Quantum bond vibrations in a C₂₂H₁₆⁺ skeleton with one six-membered ring, two seven-membered rings and one eight-membered ring

In a Su–Schrieffer–Heeger model without Coulomb terms, 21 π electrons in all, each of spin ½, move on 22 carbon atoms, bonded along 1–2–3–4–5–6–7–8–9–10–11–12–13–14–15–16–1, 3–14, 7–13, 10–22–21–20–19–18–17–11. The one-electron matrix h has −t on each of the 25 bonds, and each t is the coordinate of its own untruncated oscillator, with the potential (t − 1)²/κ and the quantum ω. In units of an unstrained bond's hopping, κ = 1 and ω = 0.1. Enclose the ground energy E, counted from the free oscillators' zero-point energy.

Bounds are rounded outwards (lower ones down, upper ones up), and both terms of a bond's energy are rounded so as to lower it. The tables' gaps come from the printed numbers.

At t = 1, det(x + h) = (x − 1)(x + 1)(x²⁰ − 24x¹⁸ + 242x¹⁶ − 1337x¹⁴ − 4x¹³ + 4422x¹² + 52x¹¹ − 8966x¹⁰ − 256x⁹ + 10922x⁸ + 600x⁷ − 7439x⁶ − 674x⁵ + 2395x⁴ + 302x³ − 234x² − 20x + 1). The occupied Hückel levels are −2.444, −2.184, −1.872, −1.640, −1.576, −1.452, −1.281, −1.000, −0.882, −0.354, −0.036, the last singly, which before rounding give −29.402. A Lewis structure that doubles 1–16, 2–3, 4–5, 6–7, 8–9, 10–22, 11–17, 12–13, 14–15, 18–19, at t = 2, gives E ≤ −10·3 = −30.

At any geometry the electrons' energy is at least −tr|X| − μ, with X = h − μ, and tr|X| ≤ tr(A + XA⁻¹X)/2 for every matrix A > 0. That is quadratic in the t's, so H lies above a set of softened harmonic oscillators. For μ = 0 and a diagonal A, each atom adds −A/2. A bond gains −ct², with c the mean of 1/A on its two atoms, and its ground energy is −c/(1 − κc) + (ω/2)(√(1 − κc) − 1).
A = 2.5, as in McClelland's bound, gives E ≥ −22·1.25 − 25(0.6667 + 0.0113) = −44.45. Better, take A = 2.4 on the 16 atoms with two bonds and 2.8 on the six atoms with three bonds:
eleven bonds of type 2–2: c = 5/12, 1 − κc = 7/12, energy −0.7143 − 0.0119
ten bonds of type 2–3: c = 65/168, 1 − κc = 103/168, energy −0.6311 − 0.0109
four bonds of type 3–3: c = 5/14, 1 − κc = 9/14, energy −0.5556 − 0.01
So E ≥ −(16·2.4 + 6·2.8)/2 − 11·0.7262 − 10·0.642 − 4·0.5656 = −44.2706.

From above, relaxing the bonds to t = 1 + κp, with p the bond order, moves the levels to −3.79, −3.42, −2.99, −2.65, −2.53, −2.27, −2.08, −1.63, −1.49, −0.83, −0.03, at an elastic cost of 9.102. From the unrounded levels, that determinant gives E ≤ −38.301, and mixing in states with one phonon and one electron–hole pair gives E ≤ −38.416 (70 ms). The tables give upper minus lower bound relative to the upper bound's gain over Hückel, here 9.014. The choice A = |X|, with μ at the Fermi level, makes the inequality exact at one geometry, but here μ lies on the half-filled level, so |X| is singular. The first two rows are worked above, and the last bound is a separate certificate with a full matrix A.
A | E ≥ | gap
a number | −44.45 | 67%
by number of bonds | −44.2706 | 65%
optimized (0.2 s) | −39.113 | 7.7%

The optimized A leaves frequencies of 0.11 to 0.80 times ω. Against the determinant it loses 0.812, 33% of that in the potential's minimum and 67% in zero-point energy, while the phonon admixture gains 0.115. Uncertified:
bonds | relaxed t | mean t in the lower bound
1–2 | 1.71 | 1.71
1–16 | 1.61 | 1.60
2–3 | 1.58 | 1.57
3–4 | 1.47 | 1.48
3–14 | 1.54 | 1.53
4–5 | 1.72 | 1.70
5–6 | 1.59 | 1.60
6–7, 14–15 | 1.60 | 1.59
7–8 | 1.46 | 1.48
7–13 | 1.50 | 1.48
8–9 | 1.75 | 1.73
9–10 | 1.53 | 1.53
10–11 | 1.55 | 1.44
10–22 | 1.40 | 1.50
11–12 | 1.63 | 1.63
11–17 | 1.33 | 1.43
12–13 | 1.61 | 1.59
13–14 | 1.41 | 1.43
15–16 | 1.70 | 1.70
17–18 | 1.87 | 1.77
18–19 | 1.35 | 1.46
19–20 | 1.86 | 1.74
20–21 | 1.37 | 1.49
21–22 | 1.84 | 1.72

one change | range of relaxed t | E ≥, optimized A | E ≤ | gap
ω = 0.03 | as above | −38.719 | −38.338 | 4.3%
ω = 0.3 | as above | −40.111 | −38.601 | 16%
ω = 0.5 | as above | −40.999 | −38.753 | 24%
ω = 1 | as above | −42.984 | −39.052 | 41%
κ = 0.1 | 1.04 to 1.07 | −30.426 | −30.300 | 14%
κ = 0.2 | 1.08 to 1.14 | −31.404 | −31.198 | 11%
κ = 0.3 | 1.12 to 1.22 | −32.373 | −32.095 | 10%
κ = 1.2 | 1.38 to 2.07 | −41.053 | −40.253 | 7.4%
κ = 1.5 | 1.43 to 2.36 | −43.990 | −43.029 | 7.1%